Weighted cluster bounds for the two-orbital Kanamori model on the hexagonal close-packed lattice at n = 2

Spin-½ electrons move on an infinite three-dimensional lattice with sites A and B in each cell. Each site i also has a second orbital, labelled i′. Each cell's bonds, with the far end's cell offset in brackets, are of two types:
  α: A–B, B–A(1,0,0), B–A(0,1,0), B–A(0,0,1), B–A(1,0,1), B–A(0,1,1)
  β: A–A(1,0,0), B–B(1,0,0), A–A(0,1,0), B–B(0,1,0), A–A(1,−1,0), B–B(1,−1,0)
Each site has twelve bonds.

  H = Σ_bonds [−t T_ij − t′ T_i′j′] + Σ_sites [U d_i + U₂ d_i′ + ε′ n_i′ + U′ n_i n_i′ − J_H(2 S_i·S_i′ + (1/2) n_i n_i′ − P_ii′)],

with T_ij = Σ_σ (c†_iσ c_jσ + h.c.), n_i = n_i↑ + n_i↓, d_i = n_i↑ n_i↓, S_i the spin at i and P_ij = c†_i↑ c†_i↓ c_j↓ c_j↑ + h.c. Here t = 1, t′ = 0.5, U = 6, U₂ = 6, ε′ = 2, U′ = 3 and J_H = 1.5. There are n = 2 electrons per site, or 4 per cell, and e is the ground-state energy per site. How well do clusters of 2 to 4 sites bound e from below?

Bounds are rounded outwards (lower ones down, upper ones up), and levels are rounded down unless marked “about”. Unless stated otherwise, gaps and percentages come from the printed numbers.

Single bonds. Sharing each site's terms equally among its bonds writes H − μ Σ (n_i + n_i′), with μ = 1, as a sum of two-site operators h.
  α, 6 per cell: h = −T_12 − 0.5 T_1′2′ + 0.5(d_1 + d_1′ + d_2 + d_2′) + 0.1875(n_1 n_1′ + n_2 n_2′) − 0.25(S_1·S_1′ + S_2·S_2′) + 0.125(P_11′ + P_22′) + (1/12)(n_1′ + n_2′) − (1/12)(n_1 + n_2). With N = 0 to 8 electrons the lowest levels are 0, −13/12, −1.9355, −2.1695, −2.1859, −1.1282, 0.1455, 41/24 and 3.5.
  β, 6 per cell: the same h as α.
A cell has ⟨Σ (n_i + n_i′)⟩ = 4, so e ≥ [6 × (−2.1859) + 6 × (−2.1859) + 1 × 4]/2 = −11.1154.

Upper bounds come from trial states. Uncorrelated sites, filled at random so as to minimize just the on-site terms, have energy 3.5. A Hartree–Fock state in a doubled cell (local spins up to 0.47 per orbital, hardly any net spin) gives e ≤ 2.3704. Separate rods holding 1/3 of the bonds, in matrix-product states of bond dimension 50, give e ≤ 2.9797. A gap is the distance from a lower bound to 2.3704, relative to the energy 3.5 − 2.3704 = 1.1296 gained over the uncorrelated sites.

Anderson's clusters. Averaging a ground state over the lattice's symmetries keeps its energy and gives equivalent terms equal means. All sites are equivalent. So if a cluster operator h has the same total coefficient, for each type of term, as one cell of H − μ Σ (n_i + n_i′), then 2e − 4μ = ⟨h⟩, which is at least the lowest level λ of h over all sectors of particle number and Sᶻ. Each bound has its own best μ, and a cluster's means refer to a mixture of the lowest states of h with the right density. The table gives the lower bound on e when each total is shared equally, and when the shares are optimized. Sites are named by position, so B100 is site B of cell (1,0,0).
row | sites | shape | bonds | largest sector | equal weights | optimized | gap | seconds
(a) | A000 B000 A010 | triangle | 2α 1β | 400 | −4.5051 | −3.5875 | 527% | 0.5
(b) | A000 B000 A010 A100 | complete graph | 3α 3β | 4900 | −0.3848 | −0.3848 | 244% | 7

Number the sites as listed, from 1. Row (a) has bonds α 12 23, β 13. In its certificate, at μ = 10.57, h is the sum over rows of the coefficient times the average of the operators.
operators | equal share | mean at equal shares (uncertified) | optimized coefficient, rounded
d_i, total 12:
  d_1, d_3 | 2/3 | 0.18 | 11.93
  d_2 | 1/3 | 0.14 | 0.07
d_i′, total 12:
  d_1′, d_3′ | 2/3 | 0.16 | 11.76
  d_2′ | 1/3 | 0.09 | 0.24
n_i n_i′, total 4.5:
  n_1 n_1′, n_3 n_3′ | 2/3 | 0.85 | 4.44
  n_2 n_2′ | 1/3 | 1.24 | 0.06
S_i·S_i′, total −6:
  S_1·S_1′, S_3·S_3′ | 2/3 | 0.03 | −5.98
  S_2·S_2′ | 1/3 | 0.20 | −0.02
P_ii′, total 3:
  P_11′, P_33′ | 2/3 | −0.02 | 2.97
  P_22′ | 1/3 | 0.00003 | 0.03
n_i′, total −17.14:
  n_1′, n_3′ | 2/3 | 0.96 | −16.31
  n_2′ | 1/3 | 1.09 | −0.83
n_i, total −21.14:
  n_1, n_3 | 2/3 | 0.93 | −19.51
  n_2 | 1/3 | 1.14 | −1.63
The terms that leave no choice add −6(T_12 + T_23)/2 − 3(T_1′2′ + T_2′3′)/2 − 6 T_13 − 3 T_1′3′.
With 0, 1, 2, … electrons the lowest levels are about 0.00, −16.93, −31.67, −41.43, −49.21, −49.466, −49.462, −49.446, −49.38, −48.43, −45.67, −41.21, −34.56. The proved minimum gives e ≥ [−49.4660 + 10.57 × 4]/2 = −3.5930. A separate certificate, not shown, has less rounded coefficients, and its own minimum over all particle numbers gives −3.5875. Equal weights let ⟨n_2 n_2′⟩ exceed ⟨n_1 n_1′⟩ by 0.39, and the optimum brings both to about 0.95.

Reweighting (a) gains 0.9176, or 13% of its gap at equal weights. By the unrounded bounds of separate runs, reweighting only n_i′ with n_i gives 41% of that gain, only n_i n_i′ gives 31%, only S_i·S_i′ gives 18%, only d_i with d_i′ gives 5% and only P_ii′ gives 1%. Reweighting all but n_i′ with n_i gives 56%, all but n_i n_i′ gives 88%, all but S_i·S_i′ gives 92%, all but d_i with d_i′ gives 59% and all but P_ii′ gives 95%.

The gap 5.9579 of (a) splits among the terms of H by the difference of their uncertified means:
term | coefficient per site | mean in the bound | in the best trial state | part of the gap
T_ij on α bonds | −3 | 0.59040 | 0.27518 | 0.9457
T_i′j′ on α bonds | −1.5 | 0.47997 | 0.16596 | 0.4710
T_ij on β bonds | −3 | 1.75954 | 0.23559 | 4.5719
T_i′j′ on β bonds | −1.5 | 1.41274 | 0.15736 | 1.8831
d_i | 6 | 0.16338 | 0.08610 | −0.4637
d_i′ | 6 | 0.19783 | 0.03147 | −0.9982
n_i n_i′ | 2.25 | 0.95209 | 1.00000 | 0.1078
S_i·S_i′ | −3 | 0.04325 | 0.18926 | −0.4380
P_ii′ | 1.5 | −0.02178 | 0.00000 | 0.0327
n_i′ | 2 | 1.07720 | 1.00000 | −0.1544

Result: −0.3848 ≤ e ≤ 2.3704, a gap of 244%. The lower bound comes from row (b), by a separate certificate that is not shown.